Weighted clusters for the SU(3) Heisenberg model on a bond-depleted simple cubic lattice, J = (0.8, 1, 0.4, 1)

SU(3) spins, each with three colours, sit on an infinite simple cubic lattice with 1/6 of its bonds removed. Its 3D cell has eight sites (A1, A2, B1 to B4, C1, C2), and B3(0,0,1) is B3 shifted by (0,0,1) cells. Each cell's 20 bonds form four symmetry classes:
class 1, J₁ = 0.8: A1–B1, A1–B2, A1–B3(0,0,1), A1–B4, A2–B1, A2–B2(1,−1,0), A2–B3(1,−1,1), A2–B4 (making one-dimensional strands)
class 2, J₂ = 1: B1–C1(0,0,1), B1–C2(1,−1,1), B2–C1, B2–C2, B3–C1, B3–C2, B4–C1, B4–C2(1,−1,0) (making one-dimensional strands)
class 3, J₃ = 0.4: A1–A2(−1,0,0), A1–A2(0,1,0) (making chains)
class 4, J₄ = 1: B1–B3(0,−1,1), B2–B4(−1,0,0) (making dimers)
H = Σ J Pᵢⱼ counts each bond once. Pᵢⱼ swaps two sites' colours. Bound the ground-state energy per site, e.

Bounds are rounded outwards (lower ones down, upper ones up). Unless stated otherwise, gaps and percentages come from the printed numbers.

Let p₁, p₂, p₃, p₄ be the means of ⟨P⟩ over each class. Then e = 0.8 p₁ + p₂ + 0.1 p₃ + 0.25 p₄. The contents of Young diagrams with at most three rows show 4p₁ ≥ −2 on a four-arm star (A1, B1, B2, B4, B3(0,0,1)), 4p₂ ≥ −2 on a four-arm star (C1, B2, B3, B4, B1(0,0,−1)), 2p₁ + 2p₂ + p₄ ≥ −2 on a five-arm star (B1, A1, A2, C1(0,0,1), B3(0,−1,1), C2(1,−1,1)) and 4p₁ + 2p₃ ≥ −2 on a six-arm star (A1, B1, B2, B4, A2(−1,0,0), A2(0,1,0), B3(0,0,1)). Multiplying by 0.025, 0.125, 0.25 and 0.05 and summing gives e ≥ −0.9000.

Any state bounds e from above. These repeat a unit along the given cell vectors, perhaps with commuting or disjoint gates on top, so that interval arithmetic can evaluate them on the infinite lattice.
optimized unit | repeated by | e ≤
16 unentangled spins | (1,1,0) (1,0,−1) (1,−1,0) | 10⁻⁶
one 10-site, one 8-site and one 6-site cluster | (2,1,0) (1,−1,0) (0,1,1) | −0.3448
one 10-site, one 8-site and one 6-site cluster joined by seven 3-site and one 2-site gate | (2,1,0) (1,−1,0) (0,1,1) | −0.4488

For Anderson's cluster bound, spread one cell's total couplings, 6.4 for p₁, 8 for p₂, 0.8 for p₃ and 2 for p₄, over the matching terms in a cluster, to make an operator W. Averaged over its symmetry copies, ⟨W⟩ = 8e in the ground state, so e ≥ λ/8 for its lowest eigenvalue λ. The weights can be tuned, and other terms added with weights that cancel over equivalent places, since neither changes that average. These are four of 28 clusters tried with tuned weights, each the best trade-off of bound and simplicity in its size range, except III, picked as a weaker contrast:
I, a class-1 bond with five of its nine neighbours: A1, B1, A2(−1,0,0), B3(0,−1,1), B3(0,0,1), C1(0,0,1), A2
II, a class-2 bond with six of its seven neighbours and one further site: B1, C1(0,0,1), A1, B3(0,0,1), B4(0,0,1), C2(1,−1,1), B3(0,−1,1), A2, A2(−1,0,0)
III, a hexagon with three of its 19 neighbours: A1, B1, A2, A1(1,0,0), B2(1,0,0), A2(0,1,0), B4, C1(0,0,1), C2(1,−1,1)
IV, a class-2 bond with its seven neighbours and two further sites: B1, C1(0,0,1), A1, B3(0,0,1), B4(0,0,1), C2(1,−1,1), B3(0,−1,1), A2, B2(0,0,1), A2(−1,0,0), A1(0,−1,0)

The table has certified lower bounds on e, with the number of free weights in brackets. The gap is from a row's best bound to the best trial state's energy, relative to 1.1655, that state's depth below the infinite-temperature energy 43/60.
cluster | sites | bonds by class | equal weights | tuned weights | added pair terms | added three-site terms | gap | seconds
I | 7 | 4+2+1+1 | −1.2268 | −1.1020 (4) | −1.0703 (6) | −1.0662 (11) | 53% | 0.4
II | 9 | 4+5+1+1 | −1.0941 | −0.8973 (7) | −0.8897 (13) | −0.8748 (32) | 37% | 2
III | 9 | 6+2+2+1 | −1.4381 | −1.2515 (2) | −1.2513 (4) | −1.2424 (11) | 68% | 1
IV | 11 | 5+6+2+1 | −1.0773 | −0.8756 (10) | −0.8427 (27) | not run | 34% | 12
On IV, tuned weights close 32% of the gap from −1.0773 and added pair terms 5.2%. The 7 sites of I beat the 9 of III by 0.1762.

Number the sites of IV from 1 to 11. Each row's terms share its weight evenly.
for | terms | equal weight | mean in a ground state of that W | tuned weight
p₁ | 1–3 | 1.28 | −0.345 | 3.02
p₁ | 1–8 | 1.28 | −0.776 | 2.27
p₁ | 3–4 | 1.28 | −0.682 | 0.64
p₁ | 7–10 | 1.28 | −0.872 | 0.32
p₁ | 7–11 | 1.28 | −0.856 | 0.15
p₂ | 1–2 | 4/3 | 0.043 | 3.55
p₂ | 1–6 | 4/3 | −0.385 | 2.28
p₂ | 2–4 | 4/3 | −0.428 | 0.95
p₂ | 2–5 | 4/3 | −0.412 | 0.52
p₂ | 2–9 | 4/3 | −0.910 | 0.37
p₂ | 5–6 | 4/3 | −0.692 | 0.33
p₃ | 3–10 | 0.4 | 0.074 | 0.54
p₃ | 8–11 | 0.4 | 0.026 | 0.26
p₄ | 1–7 | 2 | −0.214 | 2
Equal weights let p₂ be −0.910 on 2–9 but 0.043 on the equivalent 1–2. Tuning gives these two terms the weights 0.37 and 3.6, and both means become −0.422 in a mixture of the tuned W's lowest states. For the Young diagrams [4,4,3], [5,3,3], [5,4,2], [6,3,2], [6,4,1], W's lowest levels are −7.0044, −6.9311, −6.9050, −6.6079, −6.3713, and no other sector goes below the least of them. With these rounded weights, interval Cholesky factorization proves W ≥ −7.0044, so e ≥ −0.8756.

That optimum still tells apart operators that the lattice makes equivalent. Added terms equalize the sets (a), (b) and (c) in turn, each the best of up to four tried, using three of the 17 further free weights.
set | added terms | mean just before its turn | weight
(a) | P on 1–4 | 0.564 | 0.16
(a) | P on 5–9 | −0.334 | −0.16
(b) | P on 1–5 | 0.504 | 0.18
(b) | P on 4–9 | −0.091 | −0.18
(c) | P on 1–9 | 0.446 | 0.19
(c) | P on 4–5 | −0.158 | −0.19
The 14 earlier weights are now 3.08, 2.13, 0.61, 0.37, 0.21, 3.32, 2.16, 0.95, 0.73, 0.56, 0.28, 0.54, 0.26, 2. With this rounding, W ≥ −6.8130, so e ≥ −0.8517, a gain of 0.0239. With unrounded weights, the three steps bring 39.7%, 29.8% and 30.5% of the gain. The table's −0.8427 comes from a separate certificate, with all 27 free weights tuned to seven decimals.

The best lower bound is the table's entry for IV with added pair terms, whose certificate isn't printed. So −0.8427 ≤ e ≤ −0.4488, which is 0.4488 to 0.8427 below the unentangled state's 0.
uncertified mean | optimum of cluster IV | best trial state | difference × coefficient in e
p₁ | −0.4509 | −0.1607 | 0.2322
p₂ | −0.3715 | −0.2860 | 0.0855
p₃ | −0.4312 | 0.0549 | 0.0486
p₄ | −0.2697 | −0.1592 | 0.0276
The last column adds up to 0.3939, which is cluster IV's gap.

Retuning cluster II, without added terms, at other values of J₃ gives these bounds, beside its uncertified means:
J₃ | e ≥ | p₁ | p₂ | p₃ | p₄
−0.2 | −0.8817 | −0.46 | −0.43 | 0.71 | −0.16
0 | −0.8529 | −0.49 | −0.43 | 0.23 | −0.12
0.2 | −0.8687 | −0.42 | −0.46 | −0.51 | −0.21
0.6 | −0.9295 | −0.38 | −0.46 | −0.67 | −0.27
0.8 | −0.9641 | −0.36 | −0.46 | −0.72 | −0.29
1.2 | −1.0395 | −0.32 | −0.47 | −0.79 | −0.34